From D towards DQG, one inequality at a time: thiirene (C₂H₂S), (4e, 4o)

The model geometry is planar C2v, with these bond lengths in Å: C1–C2 1.28; each C–S 1.84; C1–H1, C2–H2 1.08. Angle: H1–C1–C2 152°. H is the Coulomb Hamiltonian of 4 electrons in the 4 natural orbitals of a ¹A₁ CASSCF/cc-pVDZ solution, with 13 inner orbitals (7 a₁, 2 b₁, 4 b₂) kept full. This finite model is defined by its integrals in double precision, and its lower bounds say nothing about the continuum.

Orbitals (C2v labels; main atomic weights):
1 (a₁): σ(C1–C2); C 2p 76%, C 2s 20%
2 (b₁): π(C1–C2); C 2p 98%
3 (a₂): π*(C1–C2); C 2p 99%
4 (b₂): σ*(C1–C2); C 2p 53%, C 2s 40%

The determinant Φ with occupations |2200⟩ lies at −474.3221 hartree. E is H's lowest singlet eigenvalue, in millihartree (mEh) from there, and −E will be called the correlation energy. Starting from the D lower bound, how much does each short violated inequality of type Q or G buy?

Energy bounds are rounded outwards (lower ones down, upper ones up). The gaps and percentages that follow come from the printed numbers.

⟨H⟩ is linear in the one- and two-electron density matrices (the moments), so its minimum under conditions that every state obeys is a lower bound, here certified in interval arithmetic. The minimizing moments are called the optimum. With annihilators a, occupations n = a†a and their total N, ⟨B†B⟩ ≥ 0 for any linear combination B of monomials aa (D), a†a† (Q) or a†a (G). The moments are spin-invariant, and obey the sum rules ⟨X(N − 4)⟩ = ⟨XS_z⟩ = 0 for X = 1 or a†a.

Full CI (8 ¹A₁ functions) gives a state Ψ with the leading weights |2200⟩ 0.955, |2020⟩ 0.030, |1111⟩ 0.010, |0202⟩ 0.0038, |0022⟩ 0.00038, |2002⟩ 0.00025 and occupations 1.981, 1.929, 0.071, 0.019. Ψ proves E ≤ −57.044 and is numerically exact, so a lower bound's gap to that is its own slack. D gives E ≥ −269.9, a gap of 373% of the correlation energy, and DQG gives E ≥ −58.327 (2.2%, in 0.03 s). Each step below finds a few monomials that expose a violation in the last optimum, imposes the condition on all their combinations (a small block of its matrix), and minimizes again. Progress is given as a share of the way from D to DQG. Moments are uncertified, and those of the D optimum include the occupations 1.917, 1.901, 0.099, 0.083.

Step 1. The optimum violates G on orbitals 1 [σ(C1–C2)] and 2 [π(C1–C2)]. Take B₁ = a†₂↓a₁↓ and B₂ = a†₁↑a₂↑.
rounded mean of | Ψ | D
B₁†B₁ = n₁↓(1−n₂↓) = n₁↓ − n₁↓n₂↓ | 0.034 | 0.008
B₂†B₂ = (1−n₁↑)n₂↑ = n₂↑ − n₁↑n₂↑ | 0.008 | 0.000
B₁†B₂ = a†₁↓a₂↓a†₁↑a₂↑ = a†₁↑a†₁↓a₂↓a₂↑ | 0.003 | −1.432
In the last column B₂ has a mean square of about zero, which by Cauchy–Schwarz leaves no room for such a cross term. For B = B₁ + B₂, ⟨B†B⟩ = 0.008 + 0.000 − 2×1.432 = −2.856, against 0.048 in Ψ. Then E ≥ −200.5, up by 69.4, and 33% of the way.

Step 2. The optimum violates G on orbitals 1 [σ(C1–C2)] and 2 [π(C1–C2)]. For B = a†₁↑a₂↓, B†B = (1−n₁↑)n₂↓ = n₂↓ − n₁↑n₂↓ has the mean 0.005 in Ψ, but −0.951 in that optimum. Then E ≥ −165.8, up by 34.7, and 49% of the way.

Step 3. The optimum violates G on orbitals 1 [σ(C1–C2)], 2 [π(C1–C2)], 3 [π*(C1–C2)] and 4 [σ*(C1–C2)]. Take B₁ = a†₃↓a₂↓, B₂ = a†₂↑a₃↑ and B₃ = a†₁↑a₄↑.
rounded mean of | Ψ | after step 2
B₁†B₁ = n₂↓(1−n₃↓) = n₂↓ − n₂↓n₃↓ | 0.963 | 0.941
B₂†B₂ = (1−n₂↑)n₃↑ = n₃↑ − n₂↑n₃↑ | 0.035 | 0.059
B₃†B₃ = (1−n₁↑)n₄↑ = n₄↑ − n₁↑n₄↑ | 0.009 | 0.049
B₁†B₂ = a†₂↓a₃↓a†₂↑a₃↑ = a†₂↑a†₂↓a₃↓a₃↑ | −0.170 | −0.243
B₁†B₃ = a†₂↓a₃↓a†₁↑a₄↑ = −a†₁↑a†₂↓a₄↑a₃↓ | 0.059 | 0.216
B₂†B₃ = a†₃↑a₂↑a†₁↑a₄↑ = −a†₁↑a†₃↑a₄↑a₂↑ | −0.014 | 0.002
For B = B₁ + 2B₂ − 2B₃, the last column gives ⟨B†B⟩ = 0.941 + 4×0.059 + 4×0.049 − 4×0.243 − 4×0.216 − 8×0.002 = −0.479, against 0.335 in Ψ. Then E ≥ −140.2, up by 25.6, and 61% of the way.

Step 4. The optimum violates Q on orbitals 1 [σ(C1–C2)] and 4 [σ*(C1–C2)]. Take B₁ = a†₄↑a†₄↓ and B₂ = a†₁↑a†₁↓.
rounded mean of | Ψ | after step 3
B₁†B₁ = (1−n₄↑)(1−n₄↓) = 1 − n₄↑ − n₄↓ + n₄↑n₄↓ | 0.985 | 0.949
B₂†B₂ = (1−n₁↑)(1−n₁↓) = 1 − n₁↑ − n₁↓ + n₁↑n₁↓ | 0.004 | 0.003
B₁†B₂ = a₄↓a₄↑a†₁↑a†₁↓ = a†₁↑a†₁↓a₄↓a₄↑ | −0.063 | −0.213
For B = B₁ + 3B₂, the last column gives ⟨B†B⟩ = 0.949 + 9×0.003 − 6×0.213 = −0.302, against 0.643 in Ψ. Then E ≥ −139.1, up by 1.1, and 62% of the way.

Step 5. The optimum violates G on orbitals 1 [σ(C1–C2)] and 2 [π(C1–C2)]. Take B₁ = a†₁↑a₂↑ and B₂ = a†₁↓a₂↓.
rounded mean of | Ψ | after step 4
B₁†B₁ = (1−n₁↑)n₂↑ = n₂↑ − n₁↑n₂↑ | 0.008 | 0.000
B₂†B₂ = (1−n₁↓)n₂↓ = n₂↓ − n₁↓n₂↓ | 0.008 | 0.000
B₁†B₂ = a†₂↑a₁↑a†₁↓a₂↓ = −a†₁↓a†₂↑a₂↓a₁↑ | 0.003 | −0.046
In the last column B₁ has a mean square of about zero, which by Cauchy–Schwarz leaves no room for such a cross term. For B = B₁ + B₂, ⟨B†B⟩ = 0.000 + 0.000 − 2×0.046 = −0.092, against 0.022 in Ψ. Then E ≥ −130.4, up by 8.7, and 66% of the way.

Step 6. The optimum violates G on orbitals 3 [π*(C1–C2)] and 4 [σ*(C1–C2)]. Take B₁ = a†₄↓a₃↓ and B₂ = a†₃↑a₄↑.
rounded mean of | Ψ | after step 5
B₁†B₁ = n₃↓(1−n₄↓) = n₃↓ − n₃↓n₄↓ | 0.034 | 0.009
B₂†B₂ = (1−n₃↑)n₄↑ = n₄↑ − n₃↑n₄↑ | 0.008 | 0.007
B₁†B₂ = a†₃↓a₄↓a†₃↑a₄↑ = a†₃↑a†₃↓a₄↓a₄↑ | 0.003 | 0.029
In the last column the cross term's size exceeds the Cauchy–Schwarz limit √(0.009×0.007) = 0.008. For B = B₁ − B₂, ⟨B†B⟩ = 0.009 + 0.007 − 2×0.029 = −0.042, against 0.036 in Ψ. Then E ≥ −129.4, up by 1.0, and 66% of the way.

Step 7. The optimum violates G on orbitals 1 [σ(C1–C2)], 2 [π(C1–C2)], 3 [π*(C1–C2)] and 4 [σ*(C1–C2)]. Take B₁ = a†₄↑a₂↓ and B₂ = a†₁↑a₃↓.
rounded mean of | Ψ | after step 6
B₁†B₁ = n₂↓(1−n₄↑) = n₂↓ − n₂↓n₄↑ | 0.959 | 0.931
B₂†B₂ = (1−n₁↑)n₃↓ = n₃↓ − n₁↑n₃↓ | 0.004 | 0.012
B₁†B₂ = a†₂↓a₄↑a†₁↑a₃↓ = a†₁↑a†₂↓a₄↑a₃↓ | −0.059 | −0.176
In the last column the cross term's size exceeds the Cauchy–Schwarz limit √(0.931×0.012) = 0.106. For B = B₁ + 4B₂, ⟨B†B⟩ = 0.931 + 16×0.012 − 8×0.176 = −0.285, against 0.551 in Ψ. Then E ≥ −127.7, up by 1.7, and 67% of the way.

Step 8. The optimum violates G on orbitals 1 [σ(C1–C2)], 2 [π(C1–C2)], 3 [π*(C1–C2)] and 4 [σ*(C1–C2)]. Take B₁ = a†₄↓a₁↓, B₂ = a†₂↓a₃↓ and B₃ = a†₁↑a₄↑.
rounded mean of | Ψ | after step 7
B₁†B₁ = n₁↓(1−n₄↓) = n₁↓ − n₁↓n₄↓ | 0.990 | 0.959
B₂†B₂ = (1−n₂↓)n₃↓ = n₃↓ − n₂↓n₃↓ | 0.035 | 0.045
B₃†B₃ = (1−n₁↑)n₄↑ = n₄↑ − n₁↑n₄↑ | 0.009 | 0.041
B₁†B₂ = a†₁↓a₄↓a†₂↓a₃↓ = −a†₁↓a†₂↓a₄↓a₃↓ | 0.034 | 0.180
B₁†B₃ = a†₁↓a₄↓a†₁↑a₄↑ = a†₁↑a†₁↓a₄↓a₄↑ | −0.063 | −0.199
B₂†B₃ = a†₃↓a₂↓a†₁↑a₄↑ = −a†₁↑a†₃↓a₄↑a₂↓ | −0.008 | 0.004
For B = B₁ − 2B₂ + 2B₃, the last column gives ⟨B†B⟩ = 0.959 + 4×0.045 + 4×0.041 − 4×0.180 − 4×0.199 − 8×0.004 = −0.245, against 0.842 in Ψ. Then E ≥ −117.4, up by 10.3, and 72% of the way.

Step 9. The optimum violates Q on orbitals 1 [σ(C1–C2)], 2 [π(C1–C2)] and 3 [π*(C1–C2)]. Take B₁ = a†₃↑a†₃↓, B₂ = a†₂↑a†₂↓ and B₃ = a†₁↑a†₁↓.
rounded mean of | Ψ | after step 8
B₁†B₁ = (1−n₃↑)(1−n₃↓) = 1 − n₃↑ − n₃↓ + n₃↑n₃↓ | 0.959 | 0.952
B₂†B₂ = (1−n₂↑)(1−n₂↓) = 1 − n₂↑ − n₂↓ + n₂↑n₂↓ | 0.030 | 0.038
B₃†B₃ = (1−n₁↑)(1−n₁↓) = 1 − n₁↑ − n₁↓ + n₁↑n₁↓ | 0.004 | 0.025
B₁†B₂ = a₃↓a₃↑a†₂↑a†₂↓ = a†₂↑a†₂↓a₃↓a₃↑ | −0.170 | −0.180
B₁†B₃ = a₃↓a₃↑a†₁↑a†₁↓ = a†₁↑a†₁↓a₃↓a₃↑ | −0.012 | −0.085
B₂†B₃ = a₂↓a₂↑a†₁↑a†₁↓ = a†₁↑a†₁↓a₂↓a₂↑ | 0.003 | −0.020
For B = B₁ + 3B₂ + 3B₃, the last column gives ⟨B†B⟩ = 0.952 + 9×0.038 + 9×0.025 − 6×0.180 − 6×0.085 − 18×0.020 = −0.431, against 0.227 in Ψ. Then E ≥ −116.5, up by 0.9, and 73% of the way.

Step 10. The optimum violates G on orbital 1 [σ(C1–C2)]. For B = a†₁↑a₁↓, B†B = (1−n₁↑)n₁↓ = n₁↓ − n₁↑n₁↓ has the mean 0.005 in Ψ, but −0.012 in that optimum. Then E ≥ −116.1, up by 0.4, and 73% of the way.

Some later steps, taken in the same way:
step | type | the block's lowest eigenvalue | E ≥ | of the way | gap over −E
15 | G | −0.0068 | −95.3 | 83% | 67%
20 | G | −0.0032 | −92.9 | 84% | 63%
27 | G | −0.000003 | −92.3 | 84% | 62%

At step 10, withdrawing the block of step 1, 2, 3, 4, 5, 6, 7, 8, 9 or 10 would cost under 0.1, under 0.1, 31.2, under 0.1, under 0.1, under 0.1, 2.0, 11.6, 1.3 or 0.4 mEh. After step 27 the search finds nothing more to add. After step 27, the whole matrices still have an eigenvalue of −0.017 in Q and −0.089 in G.